Raising a lower bound with dressed operators: 8 electrons in 6 orbitals of methylhydrazine with its N2–H7 bond stretched to 2.35 Å

Methylhydrazine (CH₆N₂, SMILES CNN, with its heavy atoms numbered from the left), with its N2–H7 bond stretched from 1.02 to 2.35 Å. Bond lengths in Å: N2–N3 1.42. We keep 8 electrons in 6 localized RHF/cc-pVDZ orbitals, and freeze the other 18. Filled in the mean field: 1 = σ(N2–N3), 2 = σ(N2–H7), 3 = sp(N2), 4 = sp(N3). Empty: 5 = σ*(N2–N3), 6 = σ*(N2–H7).

Let a_p and b_p remove an up and a down electron from orbital p, and E_pq = a_p†a_q + b_p†b_q. Then H = Σ h_pq E_pq + ½ Σ (pq|rs) (E_pq E_rs − δ_qr E_ps) is defined by these rounded integrals, with h_pq = h_qp and (pq|rs) = (qp|rs) = (rs|pq). Any others are set to zero. That can drop small repulsion integrals, apart from their mean field, which we add to h. With that and the rounding, this H is only a model of the active space. Energies are in millihartree.
h11 = −4280, h22 = −2587, h33 = −3705, h44 = −3282, h55 = −3360, h66 = −2856, h12 = −20, h13 = −230, h14 = −161, h15 = −150, h23 = −42, h24 = −146, h25 = −61, h26 = −763, h34 = −29, h35 = −134, h36 = −27, h45 = 154, h46 = 27, h56 = −19
(11|11) = 770, (11|22) = 331, (11|33) = 503, (11|44) = 506, (11|55) = 706, (11|66) = 417, (22|22) = 411, (22|33) = 377, (22|44) = 235, (22|55) = 330, (22|66) = 427, (33|33) = 790, (33|44) = 300, (33|55) = 526, (33|66) = 478, (44|44) = 716, (44|55) = 526, (44|66) = 278, (55|55) = 708, (55|66) = 423, (66|66) = 487
(12|12) = 14, (13|13) = 26, (14|14) = 30, (15|15) = 189, (16|16) = 18, (23|23) = 29, (25|25) = 11, (26|26) = 179, (35|35) = 39, (36|36) = 48, (45|45) = 35, (46|46) = 18, (56|56) = 22
(11|13) = 26, (11|14) = 15, (11|15) = 10, (11|23) = −7, (11|24) = 26, (11|25) = 19, (11|26) = 157, (11|35) = 47, (11|36) = −7, (11|45) = −37, (11|46) = −13, (22|12) = 11, (22|13) = 6, (22|14) = 7, (22|15) = 63, (22|16) = 10, (22|23) = 17, (22|26) = −7, (22|36) = 21, (22|45) = −13, (22|46) = 26, (22|56) = 7, (33|13) = 25, (33|14) = 5, (33|15) = 143, (33|16) = −5, (33|23) = −5, (33|24) = 27, (33|26) = 190, (33|34) = −5, (33|35) = −5, (33|45) = −27, (33|46) = 25, (33|56) = −18, (44|12) = −6, (44|13) = 8, (44|14) = 30, (44|15) = −131, (44|16) = −6, (44|24) = 6, (44|25) = 17, (44|26) = 64, (44|35) = 33, (44|45) = −12, (44|46) = −72, (44|56) = 5, (55|13) = 18, (55|14) = 11, (55|23) = −5, (55|24) = 24, (55|25) = 17, (55|26) = 160, (55|35) = 35, (55|45) = −28, (55|46) = −19, (55|56) = −6, (66|12) = 9, (66|13) = 12, (66|15) = 93, (66|16) = 7, (66|23) = 11, (66|24) = 8, (66|26) = 55, (66|36) = 16, (66|45) = −18, (66|46) = 28
(12|14) = 6, (12|15) = 11, (12|16) = 15, (12|23) = 9, (12|25) = 9, (12|26) = 5, (12|36) = 12, (12|56) = 15, (13|14) = 6, (13|15) = 16, (13|26) = 8, (13|35) = 27, (14|15) = −13, (14|23) = 5, (14|36) = 7, (14|45) = −26, (14|46) = −5, (14|56) = 11, (15|24) = 10, (15|25) = −6, (15|26) = 59, (15|35) = −8, (15|45) = −6, (15|46) = 37, (15|56) = −5, (16|23) = 11, (16|25) = 12, (16|36) = 14, (16|45) = 5, (16|56) = 17, (23|25) = 5, (23|34) = 5, (23|36) = 36, (23|56) = 10, (24|26) = 25, (25|26) = 8, (25|36) = 7, (25|56) = 14, (26|45) = −10, (26|56) = −8, (34|36) = 6, (35|36) = −6, (36|56) = 13

E₀ is the lowest energy of this finite-basis H for 8 electrons with total spin 0. ⟨H⟩ is linear in the moments γ_pq = ⟨E_pq⟩ and Γ(pq|rs) = ⟨E_pq E_rs⟩ − δ_qr γ_ps, the spin-free one- and two-electron reduced density matrices (RDMs). As H is real, we can take the state to be real, with γ_pq = γ_qp and Γ(pq|rs) = Γ(rs|pq) = Γ(qp|sr). Minimizing ⟨H⟩ over all values of the moments that meet a chosen set of necessary conditions is a semidefinite program, and gives a lower bound (the variational 2-RDM method, or bootstrap).

Our operators are the excitations E_pq, the triplet excitations M_pq = √6 b_p†a_q, the singlet pairs S_pq = b_q a_p + b_p a_q, the triplet pairs T_pq = √6 a_q a_p, the hole pairs S† and T†, and c_p = √2 a_p and c†. The square roots only clear fractions. Averaging a state over all directions of its spin leaves γ and Γ unchanged, so we always do so, for trial states too. Then γ and Γ determine the averages of our operators' products, through ⟨a_p†a_q⟩ = γ_pq/2, ⟨a_p†b_r†b_s a_q⟩ = [2Γ(pq|rs) + Γ(ps|rq)]/6 and ⟨a_p†a_r†a_s a_q⟩ = [Γ(pq|rs) − Γ(ps|rq)]/6, and the same with a and b exchanged.

The N-representability conditions that we impose are:
- Sum rules, two for the number of electrons and one for the total spin: Σ γ_pp = 8, Σ_r Γ(pq|rr) = 7γ_pq and Σ_r Γ(pr|rq) = −2γ_pq.
- The square O†O has ⟨O†O⟩ ≥ 0 for every real combination O of the operators in a chosen basis, so that their moment matrix ⟨A†B⟩ is positive semidefinite. It has a block for each type of operator, and the constant 1 counts as type E. Complete blocks give the P (S, T), Q (S†, T†) and G (E, M) conditions.

For a cubic operator O, the three-body terms cancel in the anticommutator {O†, O} = O†O + OO†, which we take as its square. So ⟨{O†, O}⟩ ≥ 0 is one more condition on the same moments (Erdahl). Cubic operators in the basis get blocks of their own, with entries ⟨{A†, B}⟩. The blocks Ec and Ma hold the products E_pq c_r (spin 1/2) and M_pq a_r (spin 3/2), and if complete they give the T2 condition. Sc and Ta hold S_pq c_r (spin 1/2) and T_pq a_r (spin 3/2), and give T1. Not all are independent, as S_pq c_r + S_qr c_p + S_rp c_q = 0.

This H is small enough to diagonalize, so we do that first. To make a trial state, we take the main kets of the exact lowest state, and optimize and round their amplitudes. This trial state, which we don't normalize, gives an upper bound. In its kets, pq creates the singlet pair a_p†b_q† + a_q†b_p†, and pp creates a_p†b_p†.
ψ = 1000|11 22 33 44⟩ − 414|11 33 44 66⟩ − 96|22 33 44 55⟩ + 59|11 26 33 44⟩ + 43|33 44 55 66⟩ − 37|11 23 44 66⟩ − 35|11 22 44 66⟩ − 35|11 24 33 66⟩ − 25|11 33 44 56⟩ − 23|11 22 44 55⟩ − 22|11 22 33 55⟩ − 22|15 22 33 46⟩ + 20|12 33 44 56⟩ − 15|11 22 33 66⟩ − 15|13 22 44 55⟩ + 12|11 22 36 44⟩ + 12|15 33 44 66⟩ + 11|11 26 33 45⟩ − 11|15 26 33 44⟩ + 10|11 44 55 66⟩ − 9|14 22 33 55⟩ + 9|15 24 33 66⟩ − 8|11 25 36 44⟩ + 8|11 33 55 66⟩ − 8|15 22 33 44⟩ + 7|12 33 44 66⟩ + 6|11 22 35 44⟩ + 6|13 44 55 66⟩ − 6|26 33 44 55⟩ − 5|11 22 33 46⟩ + 5|11 22 44 56⟩ + 5|11 25 33 46⟩ + 5|14 33 55 66⟩ − 5|16 22 33 44⟩ − 5|22 33 44 66⟩ − 4|11 33 44 55⟩ − 4|11 33 45 66⟩ − 4|11 35 44 66⟩ − 4|12 33 44 55⟩ + 4|15 22 33 66⟩ + 4|22 33 46 55⟩ + 4|22 44 55 66⟩ − 3|11 24 35 66⟩ + 3|13 22 44 66⟩ − 3|16 22 33 45⟩ + 3|23 44 55 66⟩ − 2|11 22 33 45⟩ + 2|11 22 35 46⟩ − 2|11 22 35 66⟩ + 2|11 25 33 44⟩ − 2|11 26 44 55⟩ − 2|14 22 33 66⟩ − 2|15 22 44 66⟩ + 2|16 33 44 55⟩ + 2|25 33 44 66⟩ + |11 24 55 66⟩ + |12 33 45 66⟩
Its energy is U ≈ −16316.450, and its correlation energy, counted from its first ket, is 105. The orbitals hold 1.98, 1.70, 1.99, 1.99, 0.03 and 0.31 electrons. By the gap we mean U minus the lower bound, and by a gain or loss a rise or fall of the lower bound. We also use E₀ to judge our progress and decide when to stop.

We start with every linear and quadratic operator in the basis. The bound is then −16320.16.

The solver's cost grows with the size of the moment matrix, so here we add dressed operators: fixed combinations of up to 7 terms, each of which takes only one row. To find candidates, we take the matrix that each cubic block would have if it were complete, as 1 − θ times its value at the minimizer plus θ times its value in ψ. We search it for small submatrices with a negative eigenvalue, and round the lowest eigenvectors of the most promising. There are three ways to use each: imposing only its own square, adding it to the basis as one operator, so that it can mix with the others in its block, and adding each of its terms separately. Each way includes the one before. At each step we try each candidate as one operator, and keep the one that gains most. Afterwards we compare the three ways for the winner and a random sample of the others. Choices are made before rounding, and ties or very near ties are broken arbitrarily. Gains, losses and computed bounds follow from the rounded gaps, so a very small gain or loss shows as zero. Moments, matrix entries, weights and other diagnostics are each rounded from unrounded values, so they can disagree in the last digits, or show as zero when small. Numbers are computed in floating point unless they are called proved. Proved bounds are rounded outwards, and the windows between them come from the printed numbers, as do percentages. By the minimizer we mean the optimal moments, taken near their analytic centre if they aren't unique.

The dual solution is a certificate: it writes ⟨H⟩ as the bound plus nonnegative terms, such as weighted squares. A term's slack is its value in ψ, so the slacks add up to the gap and show where the bound, or ψ, falls short. In a tight certificate, an operator's square can therefore have a large weight only if the operator nearly annihilates ψ. A certificate's split into squares isn't unique, so squares that we quote in different places can come from different splits. If a square averages to −v at the minimizer, forcing it up to zero should raise the bound by about kv²/2, where k is its stiffness. A new operator often gains more than that, since it allows other squares too. One extra solve gives the stiffness of every square: 1/k = gᵀ(∇²Φ)⁻¹g, where g is the gradient of that average with respect to the independent moments, and Φ = −μ Σ log det is the interior-point solver's barrier, summed over the blocks and scalar inequalities, at the central path's point with μ = gap/200.

Step 1. The gap is 3.71. We try 14 candidates, and show 5.
Terms with most slack, taking at most one from each block: the square of E11 + 0.97 E55 + 0.89 E26 − 0.69 E22 + … with weight 48 has 0.5; the square of S33† + 0.43 S13† + 0.38 S44† + 0.33 S11† + … with weight 115 has 0.30; the square of T15† − 0.15 T26† + 0.1 T46† + 0.08 T13† + … with weight 97 has 0.23.
The off-diagonal moments that lower the minimizer's energy most, relative to ψ, are Γ(15|15) = −0.200 (−0.191 in ψ; coefficient 189 in ⟨H⟩, counting every term with this moment), Γ(15|26) = −0.081 (−0.070 in ψ; coefficient 118 in ⟨H⟩) and Γ(35|35) = −0.078 (−0.046 in ψ; coefficient 39 in ⟨H⟩).
The minimizer has Γ(56|65) = −0.008 (−0.002 in ψ; coefficient 22 in ⟨H⟩) and Γ(12|65) = −0.066 (−0.040 in ψ; coefficient 30 in ⟨H⟩). For A = E65c1, B = E61c5, C = E21c1 and D = E25c5,
⟨{A†, A}⟩ = 2γ66 + Γ(11|55) − Γ(11|66) + 2Γ(56|65) = 0.0157
⟨{A†, B}⟩ = −γ66 + Γ(15|51) − Γ(16|61) − Γ(56|65) = −0.0014, ⟨{B†, B}⟩ = 2γ66 + Γ(11|55) + 2Γ(16|61) − Γ(55|66) = 0.005
⟨{A†, C}⟩ = Γ(12|65) = −0.066, ⟨{B†, C}⟩ = −Γ(12|65) − Γ(15|62) = 0.027, ⟨{C†, C}⟩ = γ22 + Γ(11|11) − Γ(11|22) = 0.31
⟨{A†, D}⟩ = −Γ(15|26) − Γ(16|25) = 0.136, ⟨{B†, D}⟩ = Γ(16|25) = −0.054, ⟨{C†, D}⟩ = Γ(15|15) = −0.20, ⟨{D†, D}⟩ = γ22 − Γ(22|55) + Γ(55|55) = 1.68
So O = A − 0.7B + 0.2C − 0.1D has ⟨{O†, O}⟩ = −0.011, against 0.031 in ψ.
θ | O | ⟨{O†, O}⟩ | in ψ | k | kv²/2 | gain from its square | as one operator | as separate terms
0 | E65c1 − 0.6 E61c5 + 0.2 E21c1 − 0.1 E25c5 − 0.1 E66c1 − 0.05 E24c1 | −0.017 | 0.024 | 1400 | 0.20 | 0.18 | 0.18 | 0.26
0 | E65c1 − 0.7 E61c5 + 0.2 E21c1 − 0.1 E25c5 | −0.011 | 0.031 | 1100 | 0.07 | 0.07 | 0.07 | 0.09
0.7 | E25c1 − 0.8 E21c5 − 0.14 E65c5 − 0.05 E26c1 + 0.05 E61c1 + 0.04 E21c6 + 0.03 E63c1 | −0.020 | 0.0058 | 2100 | 0.42 | 0.36 | 0.36 | 0.41
0.7 | M32a3 + 0.2 M12a3 − 0.14 M31a2 − 0.03 M23a6 + 0.02 M53a6 + 0.007 M35a6 + 0.005 M52a3 | −0.0014 | 0.00030 | 15000 | 0.01 | 0.04 | 0.04 | 0.05
0 | M51a5 + 0.3 M52a5 − 0.1 M62a5 | −0.0069 | 0.0064 | 5000 | 0.12 | 0.14 | 0.14 | 0.15
We keep E25c1 − 0.8 E21c5 − 0.14 E65c5 − 0.05 E26c1 + 0.05 E61c1 + 0.04 E21c6 + 0.03 E63c1. To see why E21c5 and E61c1 go together, note that E21c5|12 33 44 56⟩ = 2 E61c1|11 22 33 44⟩ and E21c5|15 26 33 44⟩ = −E61c1|11 22 33 44⟩. In ψ, |12 33 44 56⟩, |15 26 33 44⟩ and |11 22 33 44⟩ have amplitudes 20, −11 and 1000, so they cancel in E21c5 − 0.051 E61c1. Its square averages to 0.010 in ψ, against 0.015 for E21c5 alone.

Step 2. The gap is 3.35. We try 12 candidates, and show 5.
The minimizer has Γ(55|55) = 0.026 (0.022 in ψ) and Γ(12|65) = −0.060 (−0.040 in ψ; coefficient 30 in ⟨H⟩). For A = M51a5, B = M52a5, C = M11a2 and D = M62a5,
⟨{A†, A}⟩ = 3γ55 − Γ(11|55) − 2Γ(15|51) − 3Γ(55|55) = 0.0078
⟨{A†, B}⟩ = −Γ(12|55) − 2Γ(15|52) = −0.0019, ⟨{B†, B}⟩ = 3γ55 − Γ(22|55) − 2Γ(25|52) − 3Γ(55|55) = 0.0182
⟨{A†, C}⟩ = −Γ(12|55) − 2Γ(15|52) = −0.0019, ⟨{B†, C}⟩ = Γ(11|55) + 2Γ(15|51) = 0.0109, ⟨{C†, C}⟩ = 3γ11 − 3Γ(11|11) − Γ(11|22) − 2Γ(12|21) = 0.010
⟨{A†, D}⟩ = −2Γ(12|65) − Γ(15|62) = 0.080, ⟨{B†, D}⟩ = 3γ56 − 2Γ(22|56) − Γ(25|62) − 3Γ(55|56) = 0.057, ⟨{C†, D}⟩ = Γ(11|56) + 2Γ(15|61) = 0.001, ⟨{D†, D}⟩ = 3γ66 + Γ(22|55) − 2Γ(22|66) − Γ(25|52) − Γ(26|62) − 2Γ(55|66) − Γ(56|65) = 0.91
So O = A + 0.6B − 0.4C − 0.1D has ⟨{O†, O}⟩ = −0.0037, against 0.0059 in ψ.
θ | O | ⟨{O†, O}⟩ | in ψ | k | kv²/2 | gain from its square | as one operator | as separate terms
0 | E65c1 − 0.5 E61c5 + 0.2 E21c1 − 0.1 E66c1 − 0.07 E25c5 + 0.05 E23c1 | −0.011 | 0.017 | 1900 | 0.11 | 0.13 | 0.13 | 0.22
0 | M51a5 + 0.6 M52a5 − 0.4 M11a2 − 0.1 M62a5 | −0.0037 | 0.0059 | 4700 | 0.03 | 0.04 | 0.04 | 0.06
0 | M51a5 + 0.5 M52a5 − 0.2 M61a6 + 0.2 M64a6 − 0.14 M62a5 | −0.0044 | 0.011 | 2200 | 0.02 | 0.02 | 0.02 | 0.03
0 | M51a5 + 0.5 M52a5 − 0.4 M61a6 − 0.16 M62a5 + 0.05 M21a6 | −0.0052 | 0.014 | 1200 | 0.02 | 0.02 | 0.02 | 0.02
0 | S55c1 + 0.2 S55c3 + 0.1 S26c1 + 0.04 S11c3 + 0.04 S33c1 + 0.03 S44c1 | −0.0075 | 0.0047 | 6100 | 0.17 | 0.13 | 0.13 | 0.15
We keep S55c1 + 0.2 S55c3 + 0.1 S26c1 + 0.04 S11c3 + 0.04 S33c1 + 0.03 S44c1. Note that S55c1|11 22 33 55⟩ = S44c1|11 22 33 44⟩. These kets have amplitudes −22 and 1000 in ψ, so they cancel in S55c1 + 0.022 S44c1. Its square averages to 0.0077 in ψ, against 0.011 for S55c1 alone.

Step 3. The gap is 3.22. We try 11 candidates, and show 6.
Slack in each block or other part of the certificate, leaving out any that rounds to zero: E 1.39, M 0.46, S 0.04, S† 0.62, T† 0.41, Ec 0.17, Sc 0.13.
The minimizer has Γ(55|55) = 0.027 (0.022 in ψ) and Γ(12|65) = −0.059 (−0.040 in ψ; coefficient 30 in ⟨H⟩). For A = M51a5, B = M52a5, C = M61a6 and D = M62a5,
⟨{A†, A}⟩ = 3γ55 − Γ(11|55) − 2Γ(15|51) − 3Γ(55|55) = 0.0051
⟨{A†, B}⟩ = −Γ(12|55) − 2Γ(15|52) = −0.0016, ⟨{B†, B}⟩ = 3γ55 − Γ(22|55) − 2Γ(25|52) − 3Γ(55|55) = 0.017
⟨{A†, C}⟩ = −Γ(55|66) − 2Γ(56|65) = −0.0051, ⟨{B†, C}⟩ = 0, ⟨{C†, C}⟩ = 3γ66 − Γ(11|66) − 2Γ(16|61) − 3Γ(66|66) = 0.039
⟨{A†, D}⟩ = −2Γ(12|65) − Γ(15|62) = 0.079, ⟨{B†, D}⟩ = 3γ56 − 2Γ(22|56) − Γ(25|62) − 3Γ(55|56) = 0.055, ⟨{C†, D}⟩ = Γ(12|65) − Γ(15|62) = −0.098, ⟨{D†, D}⟩ = 3γ66 + Γ(22|55) − 2Γ(22|66) − Γ(25|52) − Γ(26|62) − 2Γ(55|66) − Γ(56|65) = 0.92
So O = A + 0.4B − 0.2C − 0.1D has ⟨{O†, O}⟩ = −0.0048, against 0.0092 in ψ.
θ | O | ⟨{O†, O}⟩ | in ψ | k | kv²/2 | gain from its square | as one operator | as separate terms
0 | M51a5 − 0.6 M61a6 − 0.4 M62a5 − 0.1 M25a6 − 0.1 M51a6 + 0.04 M61a2 + 0.03 M45a6 | −0.017 | 0.013 | 970 | 0.14 | 0.14 | 0.14 | 0.21
0 | M51a5 − 0.2 M61a6 − 0.1 M51a6 − 0.1 M62a5 | −0.0056 | 0.0082 | 4100 | 0.06 | 0.07 | 0.07 | 0.13
0 | M51a5 + 0.4 M52a5 − 0.2 M61a6 − 0.1 M62a5 | −0.0048 | 0.0092 | 2900 | 0.03 | 0.04 | 0.04 | 0.07
0 | M51a5 + 0.4 M52a5 − 0.3 M61a6 − 0.15 M62a5 + 0.05 M21a6 | −0.0073 | 0.012 | 2000 | 0.05 | 0.06 | 0.06 | 0.08
0 | S55c1 − 0.6 S26c5 + 0.6 S56c2 + 0.1 S66c1 − 0.06 S66c5 + 0.04 S33c1 + 0.03 S44c1 | −0.0077 | 0.015 | 590 | 0.02 | 0.02 | 0.06 | 0.06
0 | S55c1 − 0.8 S26c5 + 0.05 S66c1 − 0.05 S66c5 + 0.04 S33c1 + 0.03 S44c1 | −0.0042 | 0.0087 | 1100 | 0.01 | 0.01 | 0.05 | 0.06
We keep M51a5 − 0.6 M61a6 − 0.4 M62a5 − 0.1 M25a6 − 0.1 M51a6 + 0.04 M61a2 + 0.03 M45a6. Note that (M62a5)†|11 33 44 66⟩ = (M25a6)†|11 22 33 44⟩. These kets have amplitudes −414 and 1000 in ψ, so they cancel in the adjoint of M62a5 + 0.41 M25a6. Its square averages to 0.053 in ψ, against 0.92 for M62a5 alone.

Step 4. The gap is 3.08. We try 11 candidates, and show 5.
The minimizer has Γ(55|66) = 0.024 (0.014 in ψ) and Γ(11|66) = 0.619 (0.612 in ψ). For A = M61a5, B = M55a6, C = M41a5 and D = M52a5,
⟨{A†, A}⟩ = 3γ66 + Γ(11|55) − 2Γ(11|66) − Γ(15|51) − Γ(16|61) − 2Γ(55|66) − Γ(56|65) = 0.0031
⟨{A†, B}⟩ = 3Γ(16|56) = −0.0054, ⟨{B†, B}⟩ = 3γ55 − 3Γ(55|55) − Γ(55|66) − 2Γ(56|65) = 0.0081
⟨{A†, C}⟩ = 3γ46 − 2Γ(11|46) − Γ(14|61) − Γ(45|56) − 2Γ(46|55) = −0.0027, ⟨{B†, C}⟩ = Γ(14|56) + 2Γ(16|54) = −0.0040, ⟨{C†, C}⟩ = 3γ44 − 2Γ(11|44) + Γ(11|55) − Γ(14|41) − Γ(15|51) − 2Γ(44|55) − Γ(45|54) = 0.008
⟨{A†, D}⟩ = −2Γ(12|56) − Γ(16|52) = 0.0053, ⟨{B†, D}⟩ = 2Γ(25|56) + Γ(26|55) = 0.003, ⟨{C†, D}⟩ = −2Γ(12|54) − Γ(14|52) = −0.002, ⟨{D†, D}⟩ = 3γ55 − Γ(22|55) − 2Γ(25|52) − 3Γ(55|55) = 0.020
So O = A + 0.7B + 0.4C − 0.3D has ⟨{O†, O}⟩ = −0.0058, against 0.012 in ψ.
θ | O | ⟨{O†, O}⟩ | in ψ | k | kv²/2 | gain from its square | as one operator | as separate terms
0 | E65c1 − 0.7 E61c5 + 0.2 E21c1 − 0.2 E32c1 + 0.1 E23c1 − 0.06 E25c5 − 0.06 E66c1 | −0.0056 | 0.019 | 1700 | 0.03 | 0.03 | 0.03 | 0.07
0 | M61a5 + 0.7 M55a6 + 0.4 M41a5 − 0.3 M52a5 | −0.0058 | 0.012 | 280 | <0.01 | 0.00 | 0.00 | 0.00
0.7 | M32a3 + 0.33 M33a6 + 0.2 M12a3 − 0.15 M31a2 + 0.02 M53a6 + 0.01 M35a6 | −0.0016 | 0.00057 | 10000 | 0.01 | 0.02 | 0.02 | 0.05
0 | M11a2 + 0.9 M32a3 − 0.6 M52a5 − 0.3 M11a6 + 0.3 M12a3 | −0.0038 | 0.0072 | 1300 | 0.01 | 0.01 | 0.02 | 0.03
0 | M61a5 + 0.6 M55a6 − 0.3 M52a5 | −0.0030 | 0.012 | 400 | <0.01 | 0.00 | 0.00 | 0.00
We keep E65c1 − 0.7 E61c5 + 0.2 E21c1 − 0.2 E32c1 + 0.1 E23c1 − 0.06 E25c5 − 0.06 E66c1. Since E32c1 puts an electron into the nearly full sp(N2), and its adjoint puts an electron into the nearly full σ(N2–N3), both nearly annihilate ψ, and its square averages to only 0.026 there.

Step 5. The gap is 3.05. We try 11 candidates, and show 6.
The minimizer has Γ(55|66) = 0.024 (0.014 in ψ) and Γ(11|46) = −0.001 (−0.009 in ψ; coefficient −26 in ⟨H⟩). For A = M61a5, B = M55a6, C = M41a5 and D = M52a5,
⟨{A†, A}⟩ = 3γ66 + Γ(11|55) − 2Γ(11|66) − Γ(15|51) − Γ(16|61) − 2Γ(55|66) − Γ(56|65) = 0.0037
⟨{A†, B}⟩ = 3Γ(16|56) = −0.0066, ⟨{B†, B}⟩ = 3γ55 − 3Γ(55|55) − Γ(55|66) − 2Γ(56|65) = 0.008
⟨{A†, C}⟩ = 3γ46 − 2Γ(11|46) − Γ(14|61) − Γ(45|56) − 2Γ(46|55) = −0.0035, ⟨{B†, C}⟩ = Γ(14|56) + 2Γ(16|54) = −0.004, ⟨{C†, C}⟩ = 3γ44 − 2Γ(11|44) + Γ(11|55) − Γ(14|41) − Γ(15|51) − 2Γ(44|55) − Γ(45|54) = 0.009
⟨{A†, D}⟩ = −2Γ(12|56) − Γ(16|52) = 0.006, ⟨{B†, D}⟩ = 2Γ(25|56) + Γ(26|55) = 0.004, ⟨{C†, D}⟩ = −2Γ(12|54) − Γ(14|52) = −0.003, ⟨{D†, D}⟩ = 3γ55 − Γ(22|55) − 2Γ(25|52) − 3Γ(55|55) = 0.021
So O = A + 0.8B + 0.4C − 0.3D has ⟨{O†, O}⟩ = −0.0086, against 0.013 in ψ.
θ | O | ⟨{O†, O}⟩ | in ψ | k | kv²/2 | gain from its square | as one operator | as separate terms
0 | E25c1 + 0.8 E45c1 + 0.3 E45c3 − 0.3 E65c1 + 0.2 E25c3 + 0.02 E54c1 + 0.02 E63c1 | −0.0024 | 0.0062 | 1800 | 0.01 | 0.01 | 0.02 | 0.06
0 | E25c1 + 0.8 E45c1 − 0.3 E65c1 + 0.2 E45c3 + 0.02 E54c1 + 0.02 E63c1 | −0.0013 | 0.0047 | 2100 | <0.01 | 0.00 | 0.02 | 0.03
0 | M61a5 + 0.8 M55a6 + 0.4 M41a5 − 0.3 M52a5 | −0.0086 | 0.013 | 220 | 0.01 | 0.01 | 0.01 | 0.01
0.7 | M32a3 + 0.4 M33a6 + 0.21 M12a3 − 0.15 M31a2 + 0.02 M53a6 + 0.01 M35a6 + 0.004 M23a6 | −0.0019 | 0.00068 | 9100 | 0.02 | 0.03 | 0.03 | 0.06
0 | M61a5 + 0.9 M55a6 − 0.5 M42a6 − 0.3 M65a6 − 0.1 M62a5 | −0.0061 | 0.016 | 170 | <0.01 | 0.00 | 0.00 | 0.02
0 | S66c2 + 0.4 S15c2 + 0.3 S46c2 − 0.1 S66c3 + 0.04 S22c4 + 0.04 S33c2 + 0.02 S44c2 | −0.0069 | 0.0081 | 310 | 0.01 | 0.01 | 0.01 | 0.02
We keep M32a3 + 0.4 M33a6 + 0.21 M12a3 − 0.15 M31a2 + 0.02 M53a6 + 0.01 M35a6 + 0.004 M23a6. Since M31a2 puts an electron into the nearly full sp(N2), and its adjoint puts an electron into the nearly full σ(N2–N3), both nearly annihilate ψ, and its square averages to only 0.022 there.

Step 6. The gap is 3.02. We try 8 candidates, and show 4.
θ | O | ⟨{O†, O}⟩ | in ψ | k | kv²/2 | gain from its square | as one operator | as separate terms
0 | E25c1 + 0.8 E45c1 + 0.3 E25c3 + 0.3 E45c3 − 0.2 E65c1 + 0.02 E54c1 + 0.02 E63c1 | −0.0017 | 0.0064 | 1900 | <0.01 | 0.00 | 0.02 | 0.05
0 | M61a5 + 0.6 M55a6 + 0.4 M41a5 − 0.3 M52a5 − 0.2 M63a5 | −0.010 | 0.010 | 310 | 0.02 | 0.01 | 0.02 | 0.05
0 | M61a5 + 0.9 M55a6 + 0.5 M41a5 − 0.4 M42a6 + 0.3 M62a6 | −0.012 | 0.013 | 170 | 0.01 | 0.01 | 0.01 | 0.02
0 | S66c2 + 0.4 S15c2 + 0.3 S46c2 − 0.1 S66c3 + 0.05 S22c4 + 0.04 S33c2 | −0.0046 | 0.010 | 300 | <0.01 | 0.00 | 0.00 | 0.01
We keep M61a5 + 0.6 M55a6 + 0.4 M41a5 − 0.3 M52a5 − 0.2 M63a5.

Step 7. The gap is 3.00. We try 9 candidates, and show 5.
θ | O | ⟨{O†, O}⟩ | in ψ | k | kv²/2 | gain from its square | as one operator | as separate terms
0 | M42a6 − 0.5 M11a2 + 0.5 M11a6 − 0.4 M62a6 − 0.3 M44a5 | −0.00087 | 0.0072 | 1100 | <0.01 | 0.00 | 0.01 | 0.03
0 | M42a6 − 0.5 M11a2 + 0.5 M11a6 − 0.5 M62a6 + 0.2 M22a5 | −0.00058 | 0.0080 | 820 | <0.01 | 0.00 | 0.01 | 0.03
0 | M42a6 − 0.9 M55a6 − 0.5 M62a6 + 0.24 M65a6 + 0.2 M52a6 | −0.00053 | 0.010 | 750 | <0.01 | 0.00 | 0.00 | 0.02
0 | S55c1 − 0.6 S26c5 + 0.3 S35c1 + 0.05 S66c1 − 0.04 S66c5 + 0.03 S33c1 + 0.03 S44c1 | −0.0051 | 0.0071 | 1000 | 0.01 | 0.01 | 0.05 | 0.05
0 | S11c5 − 0.8 S14c5 + 0.5 S12c5 − 0.3 S33c5 − 0.2 S26c1 | −0.0023 | 0.013 | 850 | <0.01 | 0.00 | 0.01 | 0.03
We keep S55c1 − 0.6 S26c5 + 0.3 S35c1 + 0.05 S66c1 − 0.04 S66c5 + 0.03 S33c1 + 0.03 S44c1. Note that S55c1|11 22 44 55⟩ = S33c1|11 22 33 44⟩. These kets have amplitudes −23 and 1000 in ψ, so they cancel in S55c1 + 0.023 S33c1. Its square averages to 0.0071 in ψ, against 0.011 for S55c1 alone.

Step 8. The gap is 2.953. We try 9 candidates, and show 6.
The minimizer has Γ(55|55) = 0.025 (0.022 in ψ) and Γ(12|65) = −0.053 (−0.040 in ψ; coefficient 30 in ⟨H⟩). For A = M51a5, B = M52a5, C = M11a2 and D = M62a5,
⟨{A†, A}⟩ = 3γ55 − Γ(11|55) − 2Γ(15|51) − 3Γ(55|55) = 0.0063
⟨{A†, B}⟩ = −Γ(12|55) − 2Γ(15|52) = −0.0025, ⟨{B†, B}⟩ = 3γ55 − Γ(22|55) − 2Γ(25|52) − 3Γ(55|55) = 0.0218
⟨{A†, C}⟩ = −Γ(12|55) − 2Γ(15|52) = −0.0025, ⟨{B†, C}⟩ = Γ(11|55) + 2Γ(15|51) = 0.0115, ⟨{C†, C}⟩ = 3γ11 − 3Γ(11|11) − Γ(11|22) − 2Γ(12|21) = 0.011
⟨{A†, D}⟩ = −2Γ(12|65) − Γ(15|62) = 0.0664, ⟨{B†, D}⟩ = 3γ56 − 2Γ(22|56) − Γ(25|62) − 3Γ(55|56) = 0.060, ⟨{C†, D}⟩ = Γ(11|56) + 2Γ(15|61) = 0.002, ⟨{D†, D}⟩ = 3γ66 + Γ(22|55) − 2Γ(22|66) − Γ(25|52) − Γ(26|62) − 2Γ(55|66) − Γ(56|65) = 0.92
So O = A + 0.5B − 0.3C − 0.1D has ⟨{O†, O}⟩ = −0.0017, against 0.0058 in ψ.
θ | O | ⟨{O†, O}⟩ | in ψ | k | kv²/2 | gain from its square | as one operator | as separate terms
0 | E25c1 + 0.8 E45c1 + 0.3 E45c3 + 0.2 E25c3 − 0.2 E65c1 + 0.02 E54c1 + 0.02 E63c1 | −0.0016 | 0.0054 | 2000 | 0.003 | 0.003 | 0.009 | 0.042
0 | E25c1 + 0.9 E45c1 + 0.3 E25c3 + 0.3 E45c3 + 0.02 E54c1 + 0.02 E63c1 | −0.00084 | 0.0064 | 1900 | 0.001 | 0.000 | 0.011 | 0.029
0 | M61a5 − 0.4 M21a5 + 0.3 M41a5 − 0.2 M11a4 − 0.2 M63a5 − 0.1 M21a2 − 0.03 M62a5 | −0.0043 | 0.0058 | 2000 | 0.018 | 0.019 | 0.034 | 0.090
0 | M51a5 + 0.5 M52a5 − 0.3 M11a2 − 0.1 M62a5 | −0.0017 | 0.0058 | 7900 | 0.011 | 0.013 | 0.049 | 0.060
0 | M51a5 + 0.4 M52a5 − 0.3 M31a5 − 0.1 M21a2 − 0.1 M62a5 | −0.0026 | 0.0064 | 3400 | 0.011 | 0.011 | 0.044 | 0.055
0 | S55c1 + 0.45 S25c1 + 0.2 S55c3 + 0.05 S36c1 + 0.04 S33c1 + 0.03 S11c3 + 0.03 S44c1 | −0.0016 | 0.0063 | 1600 | 0.002 | 0.001 | 0.008 | 0.018
We keep M51a5 + 0.5 M52a5 − 0.3 M11a2 − 0.1 M62a5.

Step 9. The gap is 2.904. We try 6 candidates, and show 5.
The minimizer has Γ(55|66) = 0.023 (0.014 in ψ) and Γ(22|55) = 0.047 (0.043 in ψ). For A = M21a5, B = M61a5, C = M64a5 and D = M21a6,
⟨{A†, A}⟩ = 3γ22 − 2Γ(11|22) + Γ(11|55) − Γ(12|21) − Γ(15|51) − 2Γ(22|55) − Γ(25|52) = 0.005919
⟨{A†, B}⟩ = 3γ26 − 2Γ(11|26) − Γ(12|61) − Γ(25|56) − 2Γ(26|55) = 0.003059, ⟨{B†, B}⟩ = 3γ66 + Γ(11|55) − 2Γ(11|66) − Γ(15|51) − Γ(16|61) − 2Γ(55|66) − Γ(56|65) = 0.003967
⟨{A†, C}⟩ = −Γ(12|64) − 2Γ(14|62) = −0.00217, ⟨{B†, C}⟩ = Γ(14|55) − 2Γ(14|66) − Γ(15|54) − Γ(16|64) = 0.00375, ⟨{C†, C}⟩ = 3γ66 + Γ(44|55) − 2Γ(44|66) − Γ(45|54) − Γ(46|64) − 2Γ(55|66) − Γ(56|65) = 0.0570
⟨{A†, D}⟩ = Γ(11|56) − Γ(15|61) − 2Γ(22|56) − Γ(25|62) = 0.05475, ⟨{B†, D}⟩ = −3Γ(26|56) = 0.00066, ⟨{C†, D}⟩ = 0, ⟨{D†, D}⟩ = 3γ22 − 2Γ(11|22) + Γ(11|66) − Γ(12|21) − Γ(16|61) − 2Γ(22|66) − Γ(26|62) = 0.924
So O = A − 0.8B + 0.1C − 0.06D has ⟨{O†, O}⟩ = −0.000081, against 0.0063 in ψ.
θ | O | ⟨{O†, O}⟩ | in ψ | k | kv²/2 | gain from its square | as one operator | as separate terms
0 | E61c5 + 0.9 E21c5 − 0.5 E31c5 + 0.1 E65c5 − 0.05 E21c4 − 0.04 E61c1 − 0.03 E35c3 | −0.0015 | 0.015 | 510 | 0.001 | 0.000 | 0.033 | 0.081
0 | M61a5 − 0.8 M21a5 − 0.4 M11a5 + 0.3 M41a5 + 0.3 M55a6 − 0.2 M63a5 + 0.03 M61a2 | −0.0051 | 0.0090 | 890 | 0.012 | 0.012 | 0.024 | 0.053
0 | M61a5 − 0.9 M21a5 − 0.5 M11a5 − 0.2 M63a5 + 0.04 M61a2 | −0.0036 | 0.0087 | 1400 | 0.009 | 0.012 | 0.028 | 0.050
0 | M31a5 + 0.9 M33a5 − 0.8 M32a6 + 0.5 M13a5 − 0.14 M23a6 | −0.0036 | 0.010 | 1300 | 0.008 | 0.010 | 0.012 | 0.042
0 | M21a5 − 0.8 M61a5 + 0.1 M64a5 − 0.06 M21a6 | −0.000081 | 0.0063 | 3900 | <0.001 | 0.000 | 0.022 | 0.062
We keep E61c5 + 0.9 E21c5 − 0.5 E31c5 + 0.1 E65c5 − 0.05 E21c4 − 0.04 E61c1 − 0.03 E35c3. Note that (E21c5)†|12 33 44 56⟩ = 2 (E65c5)†|11 33 44 66⟩ and (E21c5)†|15 26 33 44⟩ = −(E65c5)†|11 33 44 66⟩. In ψ, |12 33 44 56⟩, |15 26 33 44⟩ and |11 33 44 66⟩ have amplitudes 20, −11 and −414, so they cancel in the adjoint of E21c5 + 0.12 E65c5. Its square averages to 0.010 in ψ, against 0.015 for E21c5 alone.

Step 10. The gap is 2.871. We try 7 candidates, and show 4.
θ | O | ⟨{O†, O}⟩ | in ψ | k | kv²/2 | gain from its square | as one operator | as separate terms
0 | E25c1 − 0.7 E21c5 − 0.3 E23c5 − 0.14 E65c5 − 0.08 E26c1 + 0.05 E61c1 + 0.04 E63c1 | −0.0010 | 0.0084 | 3900 | 0.002 | 0.003 | 0.020 | 0.052
0 | M61a5 − 0.5 M51a5 + 0.4 M41a5 + 0.4 M55a6 − 0.2 M63a5 + 0.06 M51a6 − 0.04 M21a4 | −0.0064 | 0.0068 | 880 | 0.018 | 0.011 | 0.018 | 0.051
0 | M21a5 − M61a5 − 0.5 M55a6 − 0.06 M21a6 | −0.0016 | 0.012 | 540 | 0.001 | 0.001 | 0.004 | 0.020
0 | M61a5 + 0.7 M55a6 − 0.5 M21a5 − 0.4 M42a6 | −0.00045 | 0.013 | 430 | <0.001 | 0.000 | 0.003 | 0.017
We keep E25c1 − 0.7 E21c5 − 0.3 E23c5 − 0.14 E65c5 − 0.08 E26c1 + 0.05 E61c1 + 0.04 E63c1.

Step 11. The gap is 2.851. We try 5 candidates.
θ | O | ⟨{O†, O}⟩ | in ψ | k | kv²/2 | gain from its square | as one operator | as separate terms
0 | M61a5 − 0.5 M51a5 + 0.4 M41a5 + 0.4 M55a6 − 0.2 M63a5 + 0.06 M51a6 | −0.0054 | 0.0064 | 880 | 0.013 | 0.009 | 0.015 | 0.036
0 | M61a5 − 0.7 M51a5 + 0.4 M55a6 − 0.2 M63a5 + 0.1 M51a6 | −0.0032 | 0.0080 | 740 | 0.004 | 0.004 | 0.009 | 0.029
0 | M61a5 + 0.7 M31a5 − 0.6 M21a5 + 0.6 M55a6 + 0.3 M13a5 | −0.0015 | 0.014 | 330 | <0.001 | 0.001 | 0.005 | 0.039
0 | S66c2 + 0.2 S15c2 + 0.2 S46c2 − 0.1 S66c3 − 0.1 S66c4 + 0.04 S33c2 + 0.02 S44c2 | −0.0030 | 0.0052 | 630 | 0.003 | 0.004 | 0.010 | 0.014
0 | S66c2 − 0.1 S66c3 − 0.09 S66c4 + 0.04 S33c2 + 0.02 S13c2 + 0.02 S44c2 | −0.0017 | 0.0041 | 740 | 0.001 | 0.002 | 0.004 | 0.007
We keep M61a5 − 0.5 M51a5 + 0.4 M41a5 + 0.4 M55a6 − 0.2 M63a5 + 0.06 M51a6.

With 11 dressed operators, the bound is −16319.286 and the gap is 2.836. We stop here to keep the program small. The operators' squares alone would leave a gap of 2.979, and their separate terms (48 operators) would leave 2.625.
For comparison, a greedy search with up to 11 plain operators, which also adds many operators at once and prunes them, picks these, with the gap after each: M51a5, M51a6 and M62a5 → 3.47; M11a4 → 3.39; M11a3 → 3.34; S11c3, S33c1, S44c1, S55c1 and S55c3 → 3.00; S11c4 → 2.953.

Completing every cubic block would leave a gap of 0.171.

The sum-of-squares certificate for the conditions that we chose, rounded to rational numbers and verified in exact arithmetic, proves E₀ ≥ −16319.286. These are some of its main squares:
weight | operator | slack
509 | E15 + 0.35 E33 + 0.27 E66 − 1.41 + … | 0.34
142 | S33† + 0.43 S13† + 0.13 S26† + 0.1 S11† + … | 0.12
122 | E26 + 0.47 E55 + 0.41 E62 − 0.69 + … | 0.47
90 | S11† + 0.25 S35† + 0.14 S13† + 0.1 S55† + … | 0.05
58 | M15 + 0.27 M11 + 0.24 M55 + 0.2 M22 + … | 0.06
39 | E35 − 0.37 E66 − 0.36 E22 + 0.78 + … | 0.08

With the trial state, we have proved −16319.286 ≤ E₀ ≤ −16316.449, a window of 2.837, or 2.7% of ψ's correlation energy. Our earlier diagonalization gave E₀ ≈ −16316.521, so the lower bound is off by 2.765 and the upper by 0.072.